Quantum energy of scalar vibrations on a three-dimensional net with coordination 3, 4 and 5 at T = 1/2

The infinite net has sites A, B and C in each cell (r₁,r₂,r₃). The bonds are A–A(0,0,1), A–B(−1,0,0), A–C, A–C(0,−1,−1), B–B(0,1,0), B–C and their translates, where a bare letter means cell 0. Each site has one displacement u, with mass 1. Bonds have energy ½κ(u − u′)², with κ = 1 on every bond. With ħ and Boltzmann's constant 1, bound W, the excess of the quantum over the classical mean energy per mode.

Bounds are rounded outwards (lower ones down, upper ones up), and the gaps between them come from the printed numbers.

W is the mean of g = T(y coth y − 1), y = √x, over the eigenvalues x = ω² of D, the matrix of force constants. As a sum of 2Tx/(x + ν²) over Matsubara frequencies ν, g(x) has derivatives of alternating sign. The absolute entries of D map the site weights (2, 1, 1) to (17, 9, 8), at most 9 times as much, so x ≤ 9.

Summing the squares in a row of Dᵏ gives the diagonal of D²ᵏ.
At A, D²: 5² + 5×1² = 30; D⁴: 30² + 2×10² + 9² + 2×8² + 15×1² = 1324; D⁶: 195² + 2×84² + 69² + 2×56² + 2×15² + 2×14² + 8×13² + 3×12² + 2×3² + 6×2² + 26×1² = 65864.
At B, D²: 4² + 4×1² = 20; D⁴: 20² + 9² + 2×8² + 7² + 12×1² = 670; D⁶: 112² + 69² + 2×55² + 43² + 2×14² + 2×13² + 6×12² + 2×11² + 6×2² + 26×1² = 27090.
At C, D²: 3² + 3×1² = 12; D⁴: 12² + 2×8² + 7² + 11×1² = 332; D⁶: 59² + 2×56² + 43² + 4×13² + 3×12² + 4×11² + 6×2² + 24×1² = 13242.

For k = 0, 1, …, the moments mₖ = ⟨xᵏ⟩ begin 1, 4, 62/3, 122, 2326/3, 15472/3, 106196/3, 248714. The means of (9 − x)xᵏ begin 5, 46/3, 64, 968/3, 5462/3, 33052/3.

A Gauss, Radau or Lobatto rule replaces the spectrum by a few weighted nodes with the same moments up to order K, fixing none, one or both ends of x's range as nodes. The others are the roots of a polynomial that is orthogonal under the weight which vanishes at those ends. The rule integrates a Hermite interpolant of g, whose remainder has one sign, so rules with a node at 0 give lower bounds and the others upper bounds.
K = 1: Lobatto gives (5/9) g(0) + (4/9) g(9), so W ≥ 0.447.
   Gauss gives g(4), so W ≤ 0.538.
K = 2: Radau gives (7/31) g(0) + (24/31) g(31/6), so W ≥ 0.5116.
   Radau gives (75/89) g(46/15) + (14/89) g(9) ≈ 0.3624 + 0.1585, so W ≤ 0.5209.
K = 3: Lobatto gives (191/1296) g(0) + 0.7612 g(96/23) + (274/2997) g(9) ≈ 0 + 0.42355 + 0.09211, so W ≥ 0.5156.
   Gauss, from the roots of 21x² − 177x + 274, gives 0.5494 g(2.043) + 0.45064 g(6.3851) ≈ 0.1657 + 0.3514, so W ≤ 0.5171.
K = 4: Radau, from the roots of 137x² − 1305x + 2564, gives (263/3846) g(0) + 0.57551 g(2.7706) + 0.35611 g(6.7549) ≈ 0 + 0.22681 + 0.28986, so W ≥ 0.51667.
   Radau, from the roots of 191x² − 1422x + 1916, gives 0.461507 g(1.76658) + 0.500286 g(5.67845) + 0.038207 g(9) ≈ 0.122167 + 0.356174 + 0.038492, so W ≤ 0.51684.
K = 5: Lobatto, from the roots of 1916x² − 16349x + 27920, gives 0.04592221 g(0) + 0.5128555 g(2.361056) + 0.4178954 g(6.17182) + 0.02332690 g(9) ≈ 0 + 0.175828 + 0.317413 + 0.023501, so W ≥ 0.516742.
   Gauss, from the roots of 526x³ − 6747x² + 24481x − 22658, gives 0.33304461 g(1.4192406) + 0.42718969 g(4.2264656) + 0.2397657 g(7.181290) ≈ 0.07220713 + 0.24014664 + 0.20441433, so W ≤ 0.516769.
K = 6: Radau, from the roots of 11329x³ − 160878x² + 675499x − 779237, gives 0.02556 g(0) + 0.411509 g(1.89388) + 0.379318 g(4.91027) + 0.183616 g(7.39640) ≈ 0 + 0.115979 + 0.240725 + 0.160054, so W ≥ 0.516758.
   Radau, from the roots of 34618x³ − 400656x² + 1288153x − 1055954, gives 0.27165979 g(1.259354) + 0.40501018 g(3.616063) + 0.31133596 g(6.698215) + 0.011994065 g(9) ≈ 0.0527422 + 0.2001436 + 0.2517930 + 0.0120835, so W ≤ 0.516763.

Gaps are relative to the last row's midpoint, W ≈ 0.517.
K | W ≥ | W ≤ | gap/W
6 | 0.5167587 | 0.5167623 | 0.00070%
7 | 0.51676014 | 0.51676070 | 0.00011%
8 | 0.516760469 | 0.516760549 | 1.5×10⁻⁵%
These rules and 16 exact moments took 0.07 s. The Wigner–Kirkwood series begins 2/3 − 31/135 + 122/945 − 1163/14175 ≈ 0.4841. At K = 8, knowing only x ≤ 18 gives W ≤ 0.516760602, and having no ceiling W ≤ 0.516760694, which multiply the gap by 1.7 and 2.8.

Taking diagonal elements on B alone, with moments 1, 4, 20, 112, 670, 4190, …, bounds its kinetic energy per coordinate: 0.509627895 ≤ ⟨p²/2m⟩ ≤ 0.509627931, where classically it is 1/4.